Replacing the long-range repulsion in a C₁₂H₁₂ non-Kekulé diradical with one square by a short-range lower bound

The molecule is C₁₂H₁₂, with the SMILES [CH2]C=C1C=C(C=CC([CH2])=C)C1=C. Its 12 carbons, numbered in that order, have one π orbital each, and the 12 bonds are 1–2–…–9, 11–12, 3–11, 5–11 and 8–10. The Hamiltonian is H = −t Σ hᵢⱼ + U Σ nᵢ↑nᵢ↓ + Σ Vᵢⱼ(nᵢ − 1)(nⱼ − 1), where hᵢⱼ = Σσ (c†ᵢσ cⱼσ + h.c.) hops along a bond. Here t = 2.4 eV and U = 11.13 eV. The geometry is idealized as flat, with bonds of 1.4 Å, regular rings, radial bonds from the rings and 120° angles in the chains; 1–2–3–11, 11–5–6–7, 5–6–7–8 and 6–7–8–10 are trans. The last sum has each pair of atoms once. At r Å apart, Vᵢⱼ is the Mataga–Nishimoto form U/(1 + Ur/14.4) rounded to 0.01 eV, which at the shortest distances gives 5.35 eV at 1.40 Å, 4.40 eV at 1.98 Å and 3.87 eV at 2.425 Å.

E₀ is the lowest energy of this finite Pariser–Parr–Pople model with 12 π electrons. How much of the repulsion can a short-range model keep, while staying below it as an operator?

Bounds are rounded outwards (lower ones down, upper ones up), and the uniform repulsion W is rounded down. Errors come from the printed numbers.

Up to one-body terms the repulsion is ½Σᵢⱼ Vᵢⱼnᵢnⱼ, with Vᵢᵢ = U. Some of its rows are:
atom 1: 11.13, 5.35, 3.87, 3.28, 2.59, 2.09, 1.93, 1.62, 1.49, 1.49, 2.83, 2.38
atom 2: 5.35, 11.13, 5.35, 3.71, 3.08, 2.37, 2.09, 1.74, 1.62, 1.56, 3.71, 3.08
atom 3: 3.87, 5.35, 11.13, 5.35, 4.40, 3.08, 2.59, 2.09, 1.93, 1.82, 5.35, 3.71
atom 4: 3.28, 3.71, 5.35, 11.13, 5.35, 3.71, 3.28, 2.49, 2.19, 2.16, 4.40, 3.08
atom 5: 2.59, 3.08, 4.40, 5.35, 11.13, 5.35, 3.87, 2.88, 2.62, 2.34, 5.35, 3.71
atom 6: 2.09, 2.37, 3.08, 3.71, 5.35, 11.13, 5.35, 3.87, 3.52, 2.88, 3.71, 3.08

Put xᵢ = nᵢ − 1, so that Σxᵢ = 0; all eigenvalues below are on such neutral vectors. If V − W is positive semidefinite on them, dropping ½x·(V − W)x can only lower the energy. This is Onsager's argument, and it leaves the repulsion W and a one-body potential. The simpler model's ground state, tried in the full H, also gives an upper bound. A uniform on-site W can be as large as V's least eigenvalue, 4.491 eV, whose charge pattern is (0.09, −0.23, 0.46, −0.35, 0.48, −0.26, 0.15, −0.10, 0.05, 0.02, −0.49, 0.18). With W = 4.49 eV, the dropped term's mean in H's numerical ground state is spread over V's eigenvectors as follows.

eigenvalue v | ⟨x²⟩ along it | ½(v − 4.49)⟨x²⟩
4.491 | 0.5121 | 0.0003
4.795 | 0.4921 | 0.075
5.075 | 0.4437 | 0.130
5.514 | 0.4418 | 0.226
5.974 | 0.3712 | 0.275
6.439 | 0.3237 | 0.315
7.220 | 0.1906 | 0.260
7.942 | 0.1876 | 0.324
9.289 | 0.1196 | 0.287
11.781 | 0.0796 | 0.290
18.381 | 0.0330 | 0.229

A small semidefinite program then chooses, for each of three ranges, a W that is positive semidefinite on neutral vectors and makes that mean nearly least, and V − W ⪰ 0 is checked exactly after rounding. The longest-ranged W is not shown. The table has each entry where some W isn't 0.

atom or pair | V | W on-site | W up to one bond
1 | 11.13 | 6.79 | 7.53
2 | 11.13 | 3.81 | 6.77
3 | 11.13 | 4.68 | 5.75
4 | 11.13 | 4.57 | 6.34
5 | 11.13 | 4.50 | 5.71
6 | 11.13 | 4.35 | 5.70
7 | 11.13 | 5.30 | 6.31
8 | 11.13 | 3.82 | 6.72
9 | 11.13 | 6.62 | 7.39
10 | 11.13 | 6.94 | 6.32
11 | 11.13 | 3.38 | 5.29
12 | 11.13 | 7.01 | 7.14
1–2 | 5.35 | 0 | 1.51
2–3 | 5.35 | 0 | 0.87
3–4 | 5.35 | 0 | 0.59
3–11 | 5.35 | 0 | 0.44
4–5 | 5.35 | 0 | 0.67
5–6 | 5.35 | 0 | 0.71
5–11 | 5.35 | 0 | 0.37
6–7 | 5.35 | 0 | 0.63
7–8 | 5.35 | 0 | 1.07
8–9 | 5.35 | 0 | 1.32
8–10 | 5.35 | 0 | 1.13
11–12 | 5.35 | 0 | 0.80

Each interacting model's energy is certified by Barta's inequality in Lieb's cone of spin-reflection-positive states, in about 8.9 s. The best determinant found, with Sᶻ = 1, gives −18.370 eV, which is 2.029 eV above the last row's upper bound. Errors are measured from that bound, as shares of this correlation energy.

W | largest eigenvalue of V − W | dropped term's mean in H's state | Σ⟨nᵢ↑nᵢ↓⟩ in the simpler model | E₀ ≥ | E₀ ≤ | lower bound's error
none (Hartree) | 18.38 | 9.585 | degenerate | −33.738 | – | 657%
uniform on-site | 13.89 | 2.411 | 1.92 | −23.168 | −19.961 | 136%
on-site | 13.31 | 1.737 | 1.80 | −22.376 | −20.100 | 97%
up to one bond | 10.10 | 0.751 | 1.70 | −21.213 | −20.326 | 40%
up to two bonds | 5.85 | 0.350 | 1.64 | −20.766 | −20.381 | 18%
all of V | 0.00 | 0.000 | 1.60 | −20.400 | −20.399 | –

Cutting V off in the fluctuations x, while keeping the one-body potential, isn't safe. Taking U alone or U and the bonds' Vᵢⱼ as W leaves least eigenvalues of −6.64 and −7.73 eV in V − W, and gives energies of about −14.087 and −20.454 eV, the first of which is above E₀.